Delsarte–Yudin and Cohn–Woo three-point bounds for 37 particles on the sphere S³ with the Coulomb repulsion 1/r

N = 37 classical particles lie on the unit sphere in ℝ⁴, and r is the chord between two. The energy E sums 1/r over all 666 pairs, and E₀ is its minimum.

Bounds are rounded outwards (lower ones down, upper ones up). The percentages that pairs and triples leave or close come from the printed bounds, and shares of the slack are rounded so that they add up.

With t = x·y = 1 − r²/2, a pair has f(t) = 1/(2 − 2t)^(1/2). The zonal polynomials of S³ are P₁ = t, P₂ = (4t² − 1)/3, P₃ = 2t³ − t, P₄ = (16t⁴ − 12t² + 1)/5, P₅ = (16t⁵ − 16t³ + 3t)/3, P₆ = (64t⁶ − 80t⁴ + 24t² − 1)/7, … By the addition theorem, each structure factor S_k = 1 + (2/37) Σ_pairs P_k(t) is a sum of squares. For h = Σ c_k P_k,
E = 684.5 c₀ − 18.5 h(1) + Σ_pairs (f − h) + 18.5 Σ_(k≥1) c_k S_k,
so E₀ ≥ 684.5 c₀ − 18.5 h(1) if h ≤ f and c₁, c₂, … ≥ 0.

Where should h touch f? The uniform moments are ⟨t^j⟩ = 0, 1/4, 0, 1/8, 0, 5/64, 0, … If S₁ to S_m vanished, a particle's 36 partners would have Σ t^j = 37⟨t^j⟩ − 1 = −1, 33/4, −1, 29/8, −1, 121/64, −1, … up to j = m. Rule m, the Gauss or Radau quadrature for these sums, puts w partners at each root t of a polynomial. As f's derivatives are nonnegative, its Hermite interpolant there is an h ≤ f. Each has c_k ≥ 0, and proves E₀ ≥ 18.5 Σ w f. The last column is the rule's own 1 + Σ w P_(m+1)(t), which no real configuration can make negative. All entries are calculated from the unrounded t and w.
m | polynomial | t (w) | f(t) | lower bound | S_(m+1)
1 | 36t + 1 | −1/36 (36) | 0.6975 | 464.5 | −11
2 | (t + 1)(140t − 29) | −1 (7.01), 0.207 (28.99) | 0.5000, 0.7941 | 490.7 | −11
3 | 128t² + 12t − 29 | −0.525 (17.28), 0.431 (18.72) | 0.5726, 0.9377 | 507.79 | −5.3
4 | (t + 1)(174t² − 34t − 29) | −1 (2.38), −0.322 (19.08), 0.517 (14.54) | 0.5000, 0.6150, 1.018 | 512.90 | −4.8
5 | 46t³ + 12t² − 19t − 2 | −0.740 (7.85), −0.101 (16.92), 0.580 (11.24) | 0.5361, 0.6738, 1.091 | 515.548 | −1.6
6 | (t + 1)(272t³ + 18t² − 102t − 3) | −1 (0.84), −0.632 (9.32), −0.029 (15.46), 0.595 (10.39) | 0.5000, 0.5535, 0.6970, 1.111 | 515.989 | 1.0
At m = 7, 112t⁴ + 160t³ − 24t² − 60t − 3 has a root outside (−1, 1). Rule 6 has S₈ = 6.0, S₉ = −0.80, S₁₀ = −0.73, S₁₁ = 0.49, S₁₂ = 1.7. Imposing S_k ≥ 0 up to k = 22 gives 516.061.

For an explicit h of degree 5, round the nodes to −0.7, −0.7, −0.1, −0.1, 0.6, 0.6 (doubled where h is tangent). Calculated unrounded and shown to 6 decimals, f's divided differences are
order 0: 0.542326, 0.542326, 0.6742, 0.6742, 1.118034, 1.118034
order 1: 0.159508, 0.21979, 0.306454, 0.634049, 1.397542
order 2: 0.10047, 0.144442, 0.467992, 1.090705
order 3: 0.073286, 0.248885, 0.889591
order 4: 0.135076, 0.492851
order 5: 0.275212
h = 0.542326 + 0.159508(t + 0.7) + 0.10047(t + 0.7)² + 0.073286(t + 0.7)²(t + 0.1) + 0.135076(t + 0.7)²(t + 0.1)² + 0.275212(t + 0.7)²(t + 0.1)²(t − 0.6)
= 0.706655 + 0.344319t + 0.217783t² + 0.239869t³ + 0.410287t⁴ + 0.275212t⁵
= 0.812387 + 0.550257 P₁ + 0.394124 P₂ + 0.25754 P₃ + 0.128215 P₄ + 0.051602 P₅.
Here f − h = (t + 0.7)²(t + 0.1)²(t − 0.6)² f⁽⁶⁾(ξ)/720 ≥ 0, h(1) = 2.194125 and E₀ ≥ 515.48.

Could real particles follow rule 6? Call its shells A, B, C, D. The polynomials ℓ_a = Σ ℓ_ak P_k that are 1 on shell a and 0 on the others are −0.0097 − 0.2194 P₁ − 0.0871 P₂ − 0.8774 P₃, 0.3347 − 0.3058 P₁ + 1.1966 P₂ + 1.8372 P₃, 0.32 − 0.4401 P₁ − 2.129 P₂ − 1.3689 P₃, 0.355 + 0.9653 P₁ + 1.0194 P₂ + 0.4091 P₃. Sums of their products would be uniform averages, so a pair in shell c, at t, would carry 37 Σ ℓ_ak ℓ_bk P_k(t)/n_k − ℓ_a(1)δ_bc − ℓ_b(1)δ_ac triangles with the other sides a and b, where n_k = 1, 4, 9, 16 counts harmonics. The table uses the unrounded t and ℓ, and takes each triangle on one of its sides.
ab on c | Gram determinant | count
AA on A | −4 | 0.196
AB on A | −2.663 | −0.504
AC on A | −1.06 | 0.595
AD on A | −0.164 | −0.452
BB on A | −1.597 | 1.362
BC on A | −0.437 | −1.94
BD on A | −0.001 | 10.404
CC on A | −0.003 | 16.296
CD on A | −0.32 | 0.505
DD on A | −1.417 | −0.072
BB on B | −0.703 | −0.361
BC on B | 0.177 | 3.968
BD on B | 0.322 | 4.593
CC on B | 0.598 | 6.917
CD on B | 0.268 | 4.744
DD on B | −0.555 | 0.115
CC on C | 0.997 | 4.908
CD on C | 0.645 | 4.495
DD on C | 0.27 | 3.002
DD on D | 0.359 | 4.82
The count is negative for AB on A, AD on A, BC on A, DD on A and BB on B. The count is positive, although a negative determinant forbids the triangle, for AA on A, AC on A, BB on A, BD on A, CC on A, CD on A and DD on B.

For three distinct particles x, y, z let u = x·y, v = x·z, p = y·z − uv and q = (1 − u²)(1 − v²). The zonal polynomials of the azimuths about x become Q₀ = 1, Q₁ = p, Q₂ = (3p² − q)/2, Q₃ = (5p³ − 3pq)/2, Q₄ = (35p⁴ − 30p²q + 3q²)/8, Q₅ = (63p⁵ − 70p³q + 15pq²)/8, … Averaged over triples, M_k[i, j] = 35⟨u^i v^j Q_k⟩ + ⟨u^(i+j) (1 − u²)^k⟩ is positive semidefinite, by the same addition theorem, and the Gram determinant requires q ≥ p². A semidefinite program adds this up to total degree D, and interval arithmetic verifies its bound.
D | moments | nearest shells t (w) with w > 0.06, uncertified | lower bound | seconds
12 | 101 | …, −0.66 (7.8), −0.45 (0.2), −0.25 (5.2), 0.03 (11.8), 0.6 (10.1) | no gain | 2.0
14 | 146 | …, −0.28 (4), −0.01 (10.7), 0.13 (2.4), 0.59 (7.4), 0.62 (2.6) | 516.098 | 2.3
16 | 203 | …, −0.49 (2.6), −0.19 (6.3), 0.06 (9.9), 0.4 (0.4), 0.6 (9.7) | 516.155 | 16

The best of 1000 numerical descents has, numerically, 10 kinds of site, with t from −0.998 to 0.677. Its verified energy gives 516.155 ≤ E₀ ≤ 516.352. Random positions average 565.32, so the correlation energy (the amount that the upper bound saves) is 48.97. Pairs alone leave 0.59% of the correlation energy. Triples close 0% of that at D = 12, 12.7% at D = 14 and 32.3% at D = 16, leaving 0.40%.

At D = 16 the gain over pairs (uncertified) falls to 29% without M₁, 53% without M₂, 41% without M₃, 89% without M₄ and 93% without M₅. It stays above 95% without any one of q ≥ p² and M₀. These tests don't cover the other constraints. S₁ to S₁₀ are 0, 0.00057, 0, 0.00076, 0, 0.062, 1.8, 3.9, 0.61, 0 in the relaxed optimum (where 0 means under 10⁻⁴) and 4.0×10⁻⁸, 0.00020, 0.00041, 0.0062, 0.00070, 0.090, 2.3, 2.9, 0.70, 0.20 in the trial. On the trial, the certificate's slack comes from penalized triangles (60%), M₂ (9%), M₃ (8%), the S_k (7%), M₄ (7%) and smaller terms (9%). No pair's slack can exceed the gap, so interval bounds on it show that a ground state has every r ≥ 0.36.